Casimir bounds for spins 1/2 on a polyhedron of 2 triangles, 5 quadrilaterals and 1 hexagon

All 10 sites have spin s = 1/2. H = Σ J Sᵢ·Sⱼ over 16 bonds:
J = 1 on 1–2, 1–6, 1–10, 2–3, 2–9, 3–4, 3–9, 4–5, 4–8, 5–6, 5–8, 6–7, 7–8, 7–10, 8–9, 9–10
Bound E₀, the lowest of its 1024 energies, by splitting H into solvable pieces.

Bounds are rounded outwards (lower ones down, upper ones up). Gaps, the slack and its shares come from the printed numbers.

If H is a sum of pieces, E₀ is at least the sum of their lowest eigenvalues. S(A) sums the spins on the sites A, so S(A)² = Σ s(s+1) + 2Σ Sᵢ·Sⱼ. Two such spins of sizes a and b, coupled to c (written a ⊗ b → c), have S(A)·S(B) = [c(c+1) − a(a+1) − b(b+1)]/2. Images are under (1 6)(2 5)(3 4)(7 10)(8 9).

Minimizing each bond, E₀ ≥ −16×(1/2)×(1/2 + 1) = −12. That would need S₈·S(4,5,7,9) = −4×0.75 = −3, below its minimum −1.5.

A star is a site with some of its neighbours. A linear program shares the couplings among stars:
  0.5 S₈·S(4,5,7,9) ≥ −0.5×(1/2)×(2 + 1) = −0.75; likewise S₉·S(2,3,8,10)
  0.5 S₁·S(2,6,10) ≥ −0.5×(1/2)×(3/2 + 1) = −0.625; likewise S₆·S(1,5,7)
  0.5 S₂·S(1,3,9) ≥ −0.5×(1/2)×(3/2 + 1) = −0.625; likewise S₅·S(4,6,8)
  0.5 S₃·S(2,4,9) ≥ −0.5×(1/2)×(3/2 + 1) = −0.625; likewise S₄·S(3,5,8)
  0.5 S₇·S(6,8,10) ≥ −0.5×(1/2)×(3/2 + 1) = −0.625; likewise S₁₀·S(1,7,9)
Pairs in several pieces get their full J: 2×0.5 = 1 on 1–2, 1–6, 1–10, 2–3, 2–9, 3–4, 3–9, 7–8, 7–10, 8–9 (and pairs equivalent by symmetry). So E₀ ≥ −2×0.75 − 2×0.625 − 2×0.625 − 2×0.625 − 2×0.625 = −6.5. Triangles such as S(2,3,9)² gain nothing. Bicliques such as S(1,7)·S(6,10) gain nothing.

Any state's mean energy bounds E₀ from above. A collinear state with 2, 3, 6, 8, 10 down frustrates 2–3, 4–5 and gives −14×0.25 + 2×0.25 = −3. In a coupled state Sᵢ acts as gᵢS(A) (projection theorem), with g = 1 at first. Joining A to B adds the energy K times the product S(A)·S(B), where K = Σ J gᵢgⱼ over the bonds between them:
  Align S(1,9) to 1: g = 1/2.
  Align S(6,8) to 1: g = 1/2.
  S(1,9) with S₂, 1 ⊗ 1/2 → 1/2: product (0.75 − 2 − 0.75)/2 = −1, K = 2×1×(1/2) = 1, energy −1; g scales by (2 − 1)/0.75 = 4/3 and −1/3.
  S(1,2,9) with S₇, 1/2 ⊗ 1/2 → 1: product (2 − 0.75 − 0.75)/2 = 0.25, K = 0, energy 0; g scales by 1/2 and 1/2.
  S₃ with S₄, 1/2 ⊗ 1/2 → 0: product (0 − 0.75 − 0.75)/2 = −0.75, K = 1, energy −0.75.
  S₅ with S(6,8), 1/2 ⊗ 1 → 1/2: product (0.75 − 0.75 − 2)/2 = −1, K = 2×1×(1/2) = 1, energy −1; g scales by (0.75 − 1)/0.75 = −1/3 and 4/3.
  S(1,2,7,9) with S(5,6,8), 1 ⊗ 1/2 → 1/2: product (0.75 − 2 − 0.75)/2 = −1, K = 2×1×(1/3)×(2/3) + 2×1×(1/2)×(2/3) = 10/9, energy −10/9; g scales by (2 − 1)/0.75 = 4/3 and −1/3.
  S(1,2,5…9) with S₁₀, 1/2 ⊗ 1/2 → 0: product (0 − 0.75 − 0.75)/2 = −0.75, K = 2×1×(4/9) + 1×(2/3) = 14/9, energy −7/6.
So E₀ ≤ −2×1 − 0.75 − 10/9 − 7/6 = −181/36, with S = 0.

method | certified E₀ | relative gap to −5.4439
16 bonds | ≥ −12.0000 | 120%
+ 54 stars | ≥ −6.5000 | 19%
+ 2 triangles | ≥ −6.5000 | 19%
+ 5 bicliques | ≥ −6.5000 | 19%
+ mixtures of S(A)², S(B)², S(A)·S(B) (0.8 s) | ≥ −5.8033 | 6.6%
SDP, ⟨O†O⟩ ≥ 0 for O linear in the spins (25 moments, <0.1 s) | ≥ −9.5565 | 76%
SDP, O quadratic (355 moments, 0.2 s) | ≥ −5.4846 | 0.75%
collinear | ≤ −3.0000 | 45%
coupled | ≤ −5.0277 | 7.6%
diagonalization (blocks ≤ 90, <0.1 s) | −5.4440 to −5.4439 | 0

Uncertified ⟨Sᵢ·Sⱼ⟩, averaged over images, in the ground state (coupled state in brackets): −0.482 (−0.500) on 1–2, −0.333 (−0.222) on 1–6, −0.356 (−0.333) on 1–10, −0.154 (0.000) on 2–3, −0.332 (−0.500) on 2–9, −0.658 (−0.750) on 3–4, −0.089 (0.000) on 3–9, −0.406 (−0.333) on 7–8, −0.415 (−0.500) on 7–10, −0.399 (−0.222) on 8–9. The last split's slack, −5.4439 + 6.5 = 1.0561, divides among its pieces by how far their means in that state (from unrounded correlations) exceed their minima:
piece | mean | minimum | share with images
0.5 S₃·S(2,4,9) | −0.45 | −0.625 | 33%
0.5 S₂·S(1,3,9) | −0.484 | −0.625 | 27%
0.5 S₈·S(4,5,7,9) | −0.613 | −0.75 | 26%
0.5 S₁·S(2,6,10) | −0.585 | −0.625 | 8%
0.5 S₇·S(6,8,10) | −0.589 | −0.625 | 7%
Rounding makes the shares total 101%.

Diagonalization finds S = 0 for the ground state. It puts other total spins, led by 1, above −4.8113, so at least 0.6326 higher.